17 free fermions in a floor plan of eight rectangles

A · · ·
B C D E
F G · H

The lettered columns are 3, 1, 2 and 2 wide, and the rows, from the top, 3, 1 and 3 high. Spinless fermions fill the lowest 17 levels λₙ of the continuum −∇² in their union, which has hard walls. Bound each level and the total energy. What would spin change?

Bounds are rounded outwards (lower ones down, upper ones up). Gaps and percentages come from the printed bounds.

With area 35, the Li–Yau bound on the sum is 2π×17²/35 ≥ 51.88. Cutting the region into rectangles, and freeing each side that isn't entirely wall, lowers every level. A rectangle's levels are π² times the sum of (half-waves/length)² along x and y:

piece | size | hard on | levels/π²
A | 3×3 | left, right, top | (1/3)² + (1/6)² = 5/36; (1/3)² + (1/2)² = 13/36; (2/3)² + (1/6)² = 17/36; (2/3)² + (1/2)² = 25/36; too high: (1/3)² + (5/6)² = 29/36
BCFG | 4×4 | left, bottom | (1/8)² + (1/8)² = 1/32; (1/8)² + (3/8)² = 5/32; (3/8)² + (1/8)² = 5/32; (3/8)² + (3/8)² = 9/32; (1/8)² + (5/8)² = 13/32; (5/8)² + (1/8)² = 13/32; (3/8)² + (5/8)² = 17/32; (5/8)² + (3/8)² = 17/32; (1/8)² + (7/8)² = 25/32; (5/8)² + (5/8)² = 25/32; (7/8)² + (1/8)² = 25/32; too high: (3/8)² + (7/8)² = 29/32
D | 2×1 | bottom, top | too high: 0 + 1 = 1
E | 2×1 | right, top | (1/4)² + (1/2)² = 5/16; too high: (3/4)² + (1/2)² = 13/16
H | 2×3 | left, right, bottom | (1/2)² + (1/6)² = 5/18; (1/2)² + (1/2)² = 1/2; too high: (1/2)² + (5/6)² = 17/18

Hard partitions raise every level:

piece | size | levels/π²
A | 3×3 | (1/3)² + (1/3)² = 2/9; (1/3)² + (2/3)² = 5/9; (2/3)² + (1/3)² = 5/9; (2/3)² + (2/3)² = 8/9; too high: (1/3)² + 1 = 10/9
BCFG | 4×4 | (1/4)² + (1/4)² = 1/8; (1/4)² + (1/2)² = 5/16; (1/2)² + (1/4)² = 5/16; (1/2)² + (1/2)² = 1/2; (1/4)² + (3/4)² = 5/8; (3/4)² + (1/4)² = 5/8; (1/2)² + (3/4)² = 13/16; (3/4)² + (1/2)² = 13/16; (1/4)² + 1 = 17/16; 1 + (1/4)² = 17/16; too high: (3/4)² + (3/4)² = 9/8
D | 2×1 | too high: (1/2)² + 1 = 5/4
EH | 2×4 | (1/2)² + (1/4)² = 5/16; (1/2)² + (1/2)² = 1/2; (1/2)² + (3/4)² = 13/16; 1 + (1/4)² = 17/16; too high: (1/2)² + 1 = 5/4

Crouzeix–Raviart levels μₙ on triangles of diameter at most h give 1/λₙ ≤ 1/μₙ + (0.1893h)² (Liu). This proves λ₂₁ ≥ 10.5, which lets the Lehmann–Goerisch method turn 20 piecewise polynomial Ritz functions into lower bounds. Level by level, there are four lower bounds and two upper ones:

n | ≥ cut | ≥ enclosing 8×7 box | ≥ Liu | ≥ Lehmann | ≤ Ritz | ≤ partitioned
1 | 0.308 | 0.355 | 0.992 | 0.9971 | 0.9972 | 1.234
2 | 1.370 | 0.818 | 1.687 | 1.6935 | 1.6936 | 2.194
3 | 1.542 | 0.959 | 2.632 | 2.6500 | 2.6501 | 3.085
4 | 1.542 | 1.422 | 2.950 | 2.9734 | 2.9735 | 3.085
5 | 2.741 | 1.589 | 3.026 | 3.0473 | 3.0474 | 3.085
6 | 2.775 | 1.966 | 3.933 | 3.9671 | 3.9672 | 4.935
7 | 3.084 | 2.193 | 4.453 | 4.5039 | 4.5041 | 4.935
8 | 3.564 | 2.429 | 4.753 | 4.8137 | 4.8138 | 5.484
9 | 4.009 | 2.668 | 5.125 | 5.1827 | 5.1829 | 5.484
10 | 4.009 | 3.200 | 5.770 | 5.8410 | 5.8412 | 6.169
11 | 4.660 | 3.273 | 5.924 | 6.0052 | 6.0054 | 6.169
12 | 4.934 | 3.376 | 6.645 | 6.7460 | 6.7461 | 8.020
13 | 5.243 | 3.839 | 7.322 | 7.4570 | 7.4573 | 8.020
14 | 5.243 | 4.056 | 7.634 | 7.7690 | 7.7692 | 8.020
15 | 6.853 | 4.280 | 7.987 | 8.1269 | 8.1274 | 8.773
16 | 7.710 | 4.610 | 8.314 | 8.4650 | 8.4656 | 10.487
17 | 7.710 | 4.660 | 9.513 | 9.7329 | 9.7376 | 10.487

Below, bracketing sums the cut and partitioned columns, and the finer Liu row and the last row sum theirs. The other rows are separate runs. Rows with a polynomial degree use Lehmann–Goerisch and Ritz, on meshes that are plain or graded towards the re-entrant corners. Liu's totals are compared with the last upper bound.

method | size | total ≥ | total ≤ | gap/upper | time
bracketing | 5 and 4 pieces | 67.2 | 99.7 | 33% | –
Liu, h = 0.79 | 428 edges | 73.45 | – | 18% | 60 ms
Liu, h = 0.20 | 7184 edges | 88.66 | – | 1.5% | 1.0 s
degree 2 | 125 functions | no bound, as Ritz value 20 is 12.02 | 94.92 | – | 10 ms
degree 3 | 301 functions | no bound, as Ritz value 20 is 10.56 | 90.48 | – | 20 ms
degree 3, graded | 607 functions | no bound, as Ritz value 20 is 10.53 | 90.33 | – | 30 ms
degree 5, graded | 2621 functions | 89.9717 | 89.9796 | 0.0088% | 0.3 s

With spin ½, the 17 particles can share orbitals.

up, down | lower | upper | share of the polarized energy
16, 1 | 81.235 | 81.240 | 90%
15, 2 | 74.464 | 74.468 | 83%
14, 3 | 68.987 | 68.990 | 77%
13, 4 | 64.191 | 64.195 | 71%
12, 5 | 59.782 | 59.785 | 66%
11, 6 | 57.003 | 57.006 | 63%
10, 7 | 55.502 | 55.505 | 62%
9, 8 | 54.474 | 54.477 | 61%